A Jastrow factor for the transverse-field Ising model on an infinite chain of period four

Each site has a spin ½ with Pauli matrices X, Y, Z, and a string is a product of these. H is the sum of h over all shifts of the site numbers by multiples of 4. Enclose the ground-state energy per cell, e₀, for
  (a) h = 2Z₁Z₂ + 2Z₂Z₃ + 4Z₃Z₄ + 4Z₄Z₅ − 2X₁ − 2X₂ − 2X₃ − X₄
  (b) h = −4Z₁Z₂ − Z₂Z₃ − 2Z₃Z₄ − 4Z₄Z₅ − X₁ − 5X₂ − X₃ − 2X₄
  (c) h = Z₁Z₂ + Z₂Z₃ + 2Z₃Z₄ + Z₄Z₅ − 3X₁ − 4X₂ − 3X₃ − X₄

Bounds are rounded outwards (lower ones down, upper ones up). Percentages come from the rounded numbers as printed.

(a) Call a bond broken if its ZZ term is positive, and let ψ be the product of a factor x for each broken bond. No off-diagonal element of H is positive, so the least value of Hψ/ψ is a lower bound (Barta). Flipping a spin multiplies ψ by x for each of its bonds that breaks, and by 1/x for each that heals. Divide the size of each ZZ coupling into shares for its first and second site. Then Hψ/ψ is a sum over sites of a field term, the coefficient of X times those factors, and a bond term, the shares of the broken bonds minus those of the others. Each site can be minimized separately. Take
bond | x | shares of its two sites
1–2 | 3/5 | 3/4, 5/4
2–3 | 3/5 | 5/4, 3/4
3–4 | 1/2 | 3, 1
4–5 | 1/2 | 1, 3
Each line names a site's bonds, up to shifts, and gives its field term plus its bond term for every pattern, in binary order with 1 for broken (00, 01, 10, 11 for two bonds):
  site 1 (4–5, 1–2), x = (1/2, 3/5), shares (3, 3/4): −3/5 − 15/4, −5/3 − 9/4, −12/5 + 9/4, −20/3 + 15/4; least −87/20
  site 2 (1–2, 2–3), x = (3/5, 3/5), shares (5/4, 5/4): −18/25 − 5/2, −2, −2, −50/9 + 5/2; least −161/50
  site 3 (2–3, 3–4), x = (3/5, 1/2), shares (3/4, 3): −3/5 − 15/4, −12/5 + 9/4, −5/3 − 9/4, −20/3 + 15/4; least −87/20
  site 4 (3–4, 4–5), x = (1/2, 1/2), shares (1, 1): −1/4 − 2, −1, −1, −4 + 2; least −9/4
So e₀ ≥ −87/20 − 161/50 − 87/20 − 9/4 = −14.17.

For an upper bound, take these blocks side by side (unnormalized, with Z = 1 on ↑), repeated every four sites:
  |↑⟩ + 4|↓⟩ on site 2, with ⟨X₂⟩ = 8/17, ⟨Z₂⟩ = −15/17
  6|↑↓↑⟩ + |↑↓↓⟩ + |↓↓↑⟩ on sites 3, 4 and 5, with ⟨X₃⟩ = ⟨X₅⟩ = 6/19, ⟨Z₃⟩ = ⟨Z₅⟩ = 18/19, ⟨X₄⟩ = 0, ⟨Z₃Z₄⟩ = ⟨Z₄Z₅⟩ = −18/19
A term's mean is the product of its parts' means in the blocks. This gives ⟨h⟩ = 2·(18/19)·(−15/17) + 2·(−15/17)·(18/19) + 4·(−18/19) + 4·(−18/19) − 2·(6/19) − 2·(8/17) − 2·(6/19) = −4240/323 ≤ −13.1269.

Hence −14.17 ≤ e₀ ≤ −13.1269, a gap of 7.9% of the trial energy's depth below the spectrum's mean (at 0). A ring of 12 sites gives −13.233 (uncertified).

(b) Take
bond | x | shares of its two sites
1–2 | 3/5 | 1/4, 15/4
2–3 | 3/4 | 3/4, 1/4
3–4 | 1/2 | 1, 1
4–5 | 1/2 | 11/4, 5/4
The site terms are
  site 1 (4–5, 1–2), x = (1/2, 3/5), shares (5/4, 1/4): −3/10 − 3/2, −5/6 − 1, −6/5 + 1, −10/3 + 3/2; least −11/6
  site 2 (1–2, 2–3), x = (3/5, 3/4), shares (15/4, 3/4): −9/4 − 9/2, −4 − 3, −25/4 + 3, −100/9 + 9/2; least −7
  site 3 (2–3, 3–4), x = (3/4, 1/2), shares (1/4, 1): −3/8 − 5/4, −3/2 + 3/4, −2/3 − 3/4, −8/3 + 5/4; least −13/8
  site 4 (3–4, 4–5), x = (1/2, 1/2), shares (1, 11/4): −1/2 − 15/4, −2 + 7/4, −2 − 7/4, −8 + 15/4; least −17/4
So e₀ ≥ −11/6 − 7 − 13/8 − 17/4 = −353/24 ≥ −14.7084.

For an upper bound, take these blocks side by side, repeated every four sites:
  5|↑↑⟩ + 2|↑↓⟩ on sites 1 and 2, with ⟨X₁⟩ = 0, ⟨Z₁⟩ = 1, ⟨X₂⟩ = 20/29, ⟨Z₂⟩ = ⟨Z₁Z₂⟩ = 21/29
  6|↑↑⟩ + |↑↓⟩ + |↓↑⟩ on sites 3 and 4, with ⟨X₃⟩ = ⟨X₄⟩ = 6/19, ⟨Z₃⟩ = ⟨Z₄⟩ = 18/19, ⟨Z₃Z₄⟩ = 17/19
This gives ⟨h⟩ = −4·(21/29) − (21/29)·(18/19) − 2·(17/19) − 4·(18/19) − 5·(20/29) − 6/19 − 2·(6/19) = −7470/551 ≤ −13.5571.

Hence −14.7084 ≤ e₀ ≤ −13.5571, a gap of 8.5% of the trial energy's depth below the spectrum's mean (at 0). A ring of 12 sites gives −13.697.

(c) Take
bond | x | shares of its two sites
1–2 | 4/5 | 1/2, 1/2
2–3 | 6/7 | 3/4, 1/4
3–4 | 2/3 | 3/2, 1/2
4–5 | 4/5 | 1/4, 3/4
The site terms are
  site 1 (4–5, 1–2), x = (4/5, 4/5), shares (3/4, 1/2): −48/25 − 5/4, −3 − 1/4, −3 + 1/4, −75/16 + 5/4; least −55/16
  site 2 (1–2, 2–3), x = (4/5, 6/7), shares (1/2, 3/4): −96/35 − 5/4, −56/15 + 1/4, −30/7 − 1/4, −35/6 + 5/4; least −55/12
  site 3 (2–3, 3–4), x = (6/7, 2/3), shares (1/4, 3/2): −12/7 − 7/4, −27/7 + 5/4, −7/3 − 5/4, −21/4 + 7/4; least −43/12
  site 4 (3–4, 4–5), x = (2/3, 4/5), shares (1/2, 1/4): −8/15 − 3/4, −5/6 − 1/4, −6/5 + 1/4, −15/8 + 3/4; least −77/60
So e₀ ≥ −55/16 − 55/12 − 43/12 − 77/60 = −12.8875.

For an upper bound, start from the state with X₁ = X₂ = X₃ = X₄ = 1, repeated every four sites. With c = cos θ and s = sin θ, U = exp(iθG/2) has U†PU = cP + i·sPG if P anticommutes with G. Apply U, with all its repeats, in turn for
  G = Y₃Z₄, c₁ = 15/17, s₁ = −8/17
  G = Z₄Y₅, c₂ = 24/25, s₂ = −7/25
Only products of the fixed strings have nonzero means in the starting state, so ⟨Z₁Z₂⟩ = ⟨Z₂Z₃⟩ = 0, ⟨Z₃Z₄⟩ = s₁ = −8/17, ⟨Z₄Z₅⟩ = s₂ = −7/25, ⟨X₁⟩ = c₂ = 24/25, ⟨X₂⟩ = 1, ⟨X₃⟩ = c₁ = 15/17, ⟨X₄⟩ = c₁c₂ = 72/85. This gives ⟨h⟩ = 2·(−8/17) − 7/25 − 3·(24/25) − 4 − 3·(15/17) − 72/85 = −4928/425 ≤ −11.5952.

Hence −12.8875 ≤ e₀ ≤ −11.5952, a gap of 11% of the trial energy's depth below the spectrum's mean (at 0). A ring of 12 sites gives −11.753.